The Neumann gap of a polyomino of 19 squares

· · · A B C ·
· · D E F G H
I J K · · · L
M N O P · · ·
· Q R S · · ·

With ∂ψ/∂n = 0 on the boundary of these 19 unit squares, the continuum −∇² has λ₁ = 0. Bound λ₂. How good are the upper bounds from its area and moments?

Bounds are rounded outwards (lower ones down, upper ones up). Widths and ratios come from the printed bounds.

Let m be the mean of ψ on a square. Over adjacent pairs, Σ(m − m′)² ≤ ∫|∇ψ|², and the variance within the squares is at most ∫|∇ψ|²/π². Adding the variances between and within them gives 1/λ₂ ≤ 1/a + 1/π², where a is the gap of the squares' graph Laplacian.

Dropping BF, CG, MN, NO, QR and RS leaves a tree. Join every pair of squares by its path. By Cauchy–Schwarz, 19/a is at most the largest total length of the paths through one link.

link | smaller side | sizes | each side's summed distances to it | total length
DK | ABCDEFGHL | 9, 10 | 24, 19 | 9×10 + 10×24 + 9×19 = 501
DE | ABCEFGHL | 8, 11 | 16, 29 | 8×11 + 11×16 + 8×29 = 496
JK | IJMNQ | 5, 14 | 6, 41 | 5×14 + 14×6 + 5×41 = 359
EF | FGHL | 4, 15 | 6, 46 | 4×15 + 15×6 + 4×46 = 334
KO | OPRS | 4, 15 | 4, 44 | 4×15 + 15×4 + 4×44 = 296
FG | GHL | 3, 16 | 3, 61 | 3×16 + 16×3 + 3×61 = 279
AE | ABC | 3, 16 | 3, 50 | 3×16 + 16×3 + 3×50 = 246
GH | HL | 2, 17 | 1, 77 | 2×17 + 17×1 + 2×77 = 205
AB | BC | 2, 17 | 1, 66 | 2×17 + 17×1 + 2×66 = 183
OP | PS | 2, 17 | 1, 60 | 2×17 + 17×1 + 2×60 = 171
IJ | IM | 2, 17 | 1, 58 | 2×17 + 17×1 + 2×58 = 167
JN | NQ | 2, 17 | 1, 58 | 2×17 + 17×1 + 2×58 = 167
HL | L | 1, 18 | 0, 94 | 18 + 94 = 112
BC | C | 1, 18 | 0, 83 | 18 + 83 = 101
PS | S | 1, 18 | 0, 77 | 18 + 77 = 95
IM | M | 1, 18 | 0, 75 | 18 + 75 = 93
NQ | Q | 1, 18 | 0, 75 | 18 + 75 = 93
OR | R | 1, 18 | 0, 62 | 18 + 62 = 80

So a ≥ 19/501 and λ₂ ≥ 0.0377. The full Laplacian has the diagonal (2, 3, 2, 2, 3, 3, 3, 2, 2, 3, 3, 1, 2, 4, 4, 2, 2, 3, 2). With 0.0678 taken off it, the pivots are 1.93, 2.41, 1.52, 1.93, 1.76, 1.48, 0.987, 0.919, 1.93, 2.41, 1.43, −0.286, 1.29, 2.24, 2.86, 1.58, 1.36, 1.38, 0.0013. Only L's is negative, so a > 0.0678 and λ₂ ≥ 0.0673. From above, try a bilinear ψ with these corner values:

  ·   ·   ·  11  13  17  18   ·
  ·   ·   0   6  12  17  20  23
−14 −12  −6   0  11  17  22  23
−14 −13 −11 −12 −14   ·  24  24
−14 −14 −14 −15 −15   ·   ·   ·
  · −15 −15 −15 −15   ·   ·   ·

Summed from A to S, ∫|∇ψ|² = (166 + 124 + 34 + 432 + 532 + 184 + 106 + 34 + 16 + 166 + 520 + 16 + 4 + 34 + 60 + 34 + 6 + 4 + 0)/6 = 412, ∫ψ² = (4048 + 7894 + 11680 + 216 + 2152 + 7402 + 13048 + 17440 + 6328 + 4048 + 2140 + 19468 + 6808 + 6100 + 6114 + 7072 + 7572 + 7834 + 8100)/36 = 12122/3 and ∫ψ = 0. Without its mean, ψ gives λ₂ ≤ 0.102. On triangles of diameter h, Crouzeix–Raviart elements with Liu's correction, and conforming linear ones, give these lower and upper bounds:

h | edges | lower | upper | width/upper | time
1 | 128 | 0.078 | 0.104 | 25% | 10 ms
1/2 | 484 | 0.0844 | 0.0947 | 11% | 20 ms
1/4 | 1880 | 0.0872 | 0.0913 | 4.5% | 30 ms
1/8 | 7408 | 0.0884 | 0.0901 | 1.9% | 0.3 s (also bounding λ₃ to λ₆)

From the picture's lower left corner, the centroid is (125/38, 97/38), the variances of x and y are 14305/4332 and 7873/4332, and their covariance is 441/361. So 2x + y, less its mean, gives λ₂ ≤ 0.252, which is 2.8 times the table's 0.0901. The disc of equal area (Szegő–Weinberger) gives 1.8412²π/19 ≤ 0.561, or 6.2 times.